Certifying the spin gap of decapentaene in the Hubbard model

The molecule is C₁₀H₁₂, with the SMILES C=CC=CC=CC=CC=C. Its 10 carbons, numbered in that order, have one π orbital each, and the nine bonds are 1–2–…–10. The Hamiltonian is H = −t Σ hᵢⱼ + U Σ nᵢ↑nᵢ↓, where hᵢⱼ = Σσ (c†ᵢσ cⱼσ + h.c.) hops along a bond. Here t = 1 and U = 1.5, so energies are in units of t.

For 10 π electrons in this finite lattice model, E(S) is the lowest energy with total spin S. Which spin lies lowest, and by how much?

Bounds are rounded outwards (lower ones down, upper ones up). Gaps and percentages come from the rounded numbers.

The Hückel levels are ±1.9190, ±1.6825, ±1.3097, ±0.8308 and ±0.2846, so 10 free electrons close a shell below a gap of 0.5692. Atom by atom, the frontier orbitals are (0.42, 0.12, −0.39, −0.23, 0.32, 0.32, −0.23, −0.39, 0.12, 0.42) at −0.2846 and (0.42, −0.12, −0.39, 0.23, 0.32, −0.32, −0.23, 0.39, 0.12, −0.42) at 0.2846. Atoms 1, 3, 5, 7 and 9 form one sublattice, against five in the other, so Lieb's theorem gives S = 0, but not the size of the gap. The table has the first four of the six possible spins.

S | multiplets | free electrons | E(S) ≤ (Lanczos vector)
0 | 19,404 | −12.05 | −8.783
1 | 29,700 | −11.48 | −8.368
2 | 12,375 | −9.82 | −7.112
3 | 1,925 | −7.20 | −5.156

The trial states suggest Δ = E(1) − E(0) ≈ 0.415, but a positive lower bound on Δ needs a lower bound on E(1) above −8.783. We minimize ⟨H⟩ over moments for which ⟨A†B⟩ is a positive semidefinite matrix, and verify the dual solution in interval arithmetic. The sector enters as ⟨A†Z⟩ = 0 for Z = Σnᵢ − 10 and the total Sᶻ − S and S⁺, which annihilate a multiplet's top state. Moments are averaged over particle–hole conjugation and the symmetry (1↔10, 2↔9, 3↔8, 4↔7, 5↔6). Rung 0 draws A and B from 1, cᵢσ, nᵢ, nᵢ↑nᵢ↓, cᵢ↑cᵢ↓ and the spins Sᵢ, and each later rung adds a family, all together with adjoints, spin-rotated images and i ↔ j.

rung | added | moments | seconds | E(0) ≥ | E(1) ≥ | Δ ≥ | Δ ≤
0 | – | 120 and 205 | 0.1 | −12.054 | −11.485 | −2.702 | 3.686
1 | nᵢ↓cᵢ↑ on the 10 atoms | 155 and 275 | 0.1 | −9.098 | −8.651 | 0.132 | 0.730
2 | Sᶻᵢcⱼ↑ + S⁻ᵢcⱼ↓ on the 9 bonds | 263 and 499 | 0.4 | −8.926 | −8.499 | 0.284 | 0.558
3 | Sᶻᵢcₖ↑ + S⁻ᵢcₖ↓ on the 8 pairs i, k two bonds apart | 416 and 811 | 1.1 | −8.862 | −8.468 | 0.315 | 0.494
4 | c†c and cc on all 45 pairs (the D, Q and G conditions) | 1048 and 2543 | 24 | −8.822 | −8.412 | 0.371 | 0.454
5 | nᵢcⱼ↑ on the 9 bonds | 1222 and 2905 | 37 | −8.821 | −8.409 | 0.374 | 0.453
6 | c†ⱼ↓cᵢ↑cᵢ↓ on the 9 bonds | 1452 and 3379 | 37 | −8.805 | −8.392 | 0.391 | 0.437

Rung 1 is the first to prove Δ > 0, and the last bracket is 11% as wide as the expected gap. For the other spins, rung 1 without the condition on S⁺ gives E(S) ≥ −7.392 for all S ≥ 2. So the ground state is a singlet, and these bounds put every other spin at least 0.391 higher. The differences of each rung's two lower bounds, 0.447, 0.427, 0.394, 0.410, 0.412 and 0.413 from rung 1 on, are only estimates. At rung 3, a rotation-invariant mixture with only ⟨S²⟩ ≥ 2 has 416 moments and gives E(1) ≥ −8.861, a loss of 0.393. Keeping Sᶻ = 1 but dropping the condition on S⁺ gives −8.468, with no loss at these digits.

Some uncertified moments at rung 6, beside the symmetry-averaged trial states', are:

moment | S = 0, optimum | S = 0, trial | S = 1, optimum | S = 1, trial
⟨Sᶻ₁⟩ | 0.000 | 0.000 | 0.217 | 0.220
⟨Sᶻ₂⟩ | 0.000 | 0.000 | −0.027 | −0.033
⟨Sᶻ₃⟩ | 0.000 | 0.000 | 0.174 | 0.179
⟨Sᶻ₄⟩ | 0.000 | 0.000 | 0.030 | 0.025
⟨Sᶻ₅⟩ | 0.000 | 0.000 | 0.107 | 0.108
⟨h₁₂⟩ | 1.622 | 1.637 | 1.412 | 1.424
⟨h₂₃⟩ | 0.966 | 0.953 | 1.169 | 1.169
⟨h₃₄⟩ | 1.434 | 1.450 | 1.065 | 1.059
⟨h₄₅⟩ | 1.046 | 1.034 | 1.370 | 1.387
⟨h₅₆⟩ | 1.405 | 1.421 | 0.975 | 0.960
electrons per orbital at −0.8308 | 1.936 | 1.939 | 1.919 | 1.927
electrons per orbital at −0.2846 | 1.863 | 1.881 | 1.024 | 1.016
electrons per orbital at 0.2846 | 0.137 | 0.119 | 0.976 | 0.984
electrons per orbital at 0.8308 | 0.064 | 0.061 | 0.081 | 0.073

For other values of U the first rungs give these lower bounds on Δ.

U | E(0) ≤ | E(1) ≤ | difference | rung 1 | rung 2 | rung 3 | rung 4
1 | −9.766 | −9.308 | 0.458 | 0.308 | 0.384 | 0.404 | 0.438
2 | −7.908 | −7.530 | 0.378 | −0.034 | 0.193 | 0.233 | 0.302
4 | −5.380 | −5.115 | 0.265 | −0.446 | −0.053 | 0.037 | 0.089
8 | −3.074 | −2.920 | 0.154 | −0.498 | −0.154 | −0.019 | −0.008
16 | −1.602 | −1.522 | 0.080 | −0.311 | −0.116 | −0.007 | −0.004